Pairing of 12 active neutrons in orbits of a spherical Nilsson potential: quasi-spin bounds

Above a frozen core, the model keeps four levels (0d3/2, 0f7/2, 1p3/2, 0f5/2) at ε = 0, 4.8, 7.4, 8.1 MeV, with room for 2, 4, 2, 3 time-reversed pairs. Of the 12 neutrons, one in 0d3/2 and one in 0f5/2 stay unpaired (seniority 2), and their fixed energy 8.1 is left out. With p_j pairs in level j, and S₊ = Σ S_j₊ creating a pair in any state,
H = 9.6 p₂ + 14.8 p₃ + 16.2 p₄ − G S₊S₋, G = 1 MeV.
Bound the lowest energy E in this sector.

Bounds are rounded outwards (lower ones down, upper ones up), and the terms that go into them to the safe side. Gaps come from the printed numbers, unless stated otherwise.

Blocking leaves Ω = 1, 4, 2, 2 places for 5 pairs. The levels are quasi-spins 1/2, 2, 1, 1, with S_j₊S_j₋ = p_j(Ω_j − p_j + 1). The Fermi sea p = (1, 4, 0, 0) gives E ≤ 38.4 − 1·(1·1 + 4·1) = 33.4. The total quasi-spin is ≤ 9/2, so its Casimir gives S₊S₋ ≤ 5·5 = 25 and E ≥ 38.4 − 1·25 = 13.4. The state φ that attains 25 fills each level to 5/9, and has energy (5/9)·100.4 − 25 ≤ 30.78.

Cauchy–Schwarz. Here the hole ordering S₊S₋ = S₋S₊ + 1 does better. With weights w = 0.062, 0.388, 0.275, 0.275 of sum 1, S₋S₊ ≤ Σ S_j₋S_j₊/w_j, so H ≥ Σ f_j(p_j) − 1 with convex f_j:
f₁ = −(1/0.062)(p + 1)(1 − p), increments 16.13
f₂ = 9.6 p − (1/0.388)(p + 1)(4 − p), increments 4.45, 9.60, 14.75, 19.91
f₃ = 14.8 p − (1/0.275)(p + 1)(2 − p), increments 14.80, 22.07
f₄ = 16.2 p − (1/0.275)(p + 1)(2 − p), increments 16.20, 23.47
The 5 smallest increments end at 16.13 (next: 16.20) and give p = (1, 3, 1, 0), so E ≥ 0 + 18.49 + 7.527 − 7.273 − 1 ≥ 17.74.

Schur complement. The state φ draws 5 of 9 places without replacement, so its energy variance is (5·4/8)·[1331.6/9 − (100.4/9)²] ≤ 58.773. Orthogonal to φ the quasi-spin is ≤ 7/2, so S₊S₋ ≤ 4·4 and H ≥ 38.4 − 1·16 = 22.4. With φ's energy rounded down, the lower root of (30.777 − E)(22.4 − E) = 58.773 gives E ≥ 17.85.

Two-level pieces. Write H as a sum of three pieces, each with one step of the spectrum and a share of G, so that E is at least the sum of their minima. With q pairs above level k, a piece is tridiagonal in q, for two quasi-spins that Perron–Frobenius makes maximal.
k | piece | quasi-spins | q | lowest ≥
1 | 9.6 q − 0.12 S₊S₋ | 1/2, 4 | 4 to 5 | 35.850
2 | 5.2 q − 0.74 S₊S₋ | 5/2, 2 | 0 to 4 | −9.500
3 | 1.4 q − 0.14 S₊S₋ | 7/2, 1 | 0 to 2 | −2.573
Piece 1 has diagonal (35.88, 45.6) and off-diagonal −0.12·(√20). Shifted by −35.850, its pivots are 0.0300, 0.15 > 0.
Piece 2 has diagonal (−3.7, −3.68, −0.7, 5.24, 14.14) and off-diagonal −0.74·(√20, √48, √54, √32). Shifted by 9.500, its pivots are 5.80, 3.93, 2.11, 0.757, 0.48 > 0.
Piece 3 has diagonal (−2.1, −1.12, 0.42) and off-diagonal −0.14·(√30, √32). Shifted by 2.573, its pivots are 0.473, 0.210, 0.0045 > 0.
Summing all three, E ≥ 23.77.

Barta. No off-diagonal element of H is positive, so E is at least the least local energy Hψ/ψ of any ψ > 0. With the amplitude Π x_j^p_j on each placement of the 5 pairs, Hψ/ψ = Σ 2ε_j p_j − G[5 + (Σ p_j/x_j)(Σ (Ω_j − p_j) x_j)]. For x = 1, 0.53, 0.275, 0.275, the five lowest of the 17 fillings p and the highest are
(1, 4, 0, 0): 38.4 − 1·(5 + 8.548·1.1) ≥ 23.99
(0, 1, 2, 2): 71.6 − 1·(5 + 16.4323·2.59) ≥ 24.04
(1, 0, 2, 2): 62 − 1·(5 + 15.546·2.12) ≥ 24.04
(1, 2, 2, 0): 48.8 − 1·(5 + 12.047·1.61) ≥ 24.40
(1, 3, 1, 0): 43.6 − 1·(5 + 10.297·1.355) ≥ 24.64
(0, 3, 0, 2): 61.2 − 1·(5 + 12.934·2.08) ≥ 29.29
So E ≥ 23.99.

The projected BCS state (S₁₊ + 0.46 S₂₊ + 0.24 S₃₊ + 0.21 S₄₊)⁵|blocked⟩/5! has a squared norm of about 0.0154, the t⁵ coefficient of (1 + t) (1 + 0.2116 t)⁴ (1 + 0.0576 t)² (1 + 0.0441 t)². It has ⟨p⟩ ≈ 0.926, 2.82, 0.691, 0.562 and, from unrounded values, Σ 2ε_j⟨p_j⟩ ≤ 46.4112 and ⟨S₊S₋⟩ ≥ 20.9313, so E ≤ 46.4112 − 1·20.9313 ≤ 25.480. Barta's least and greatest local energies Hψ/ψ for a converged ψ > 0 (17 components, 10 ms) give 25.460 ≤ E ≤ 25.461, with ⟨p⟩ ≈ 0.927, 2.83, 0.694, 0.544. That upper bound is a gain of 7.939 MeV on the sea, of which this projected state misses 0.24%.

The column G = 1 gives the gap from each lower bound above to 25.461, as a share of that gain. The other two use their own gains, and retuned, unrounded bounds.
method | G = 0.25 | G = 1 | G = 4 | time
Casimir | 1835% | 152% | 25% | <1 ms
Cauchy–Schwarz | 492% | 97% | 57% | 30 ms
Schur | 2205% | 96% | 1.8% | <1 ms
two-level pieces | 41% | 21% | 1.4% | 20 ms
Barta | 185% | 19% | 0.84% | 20 ms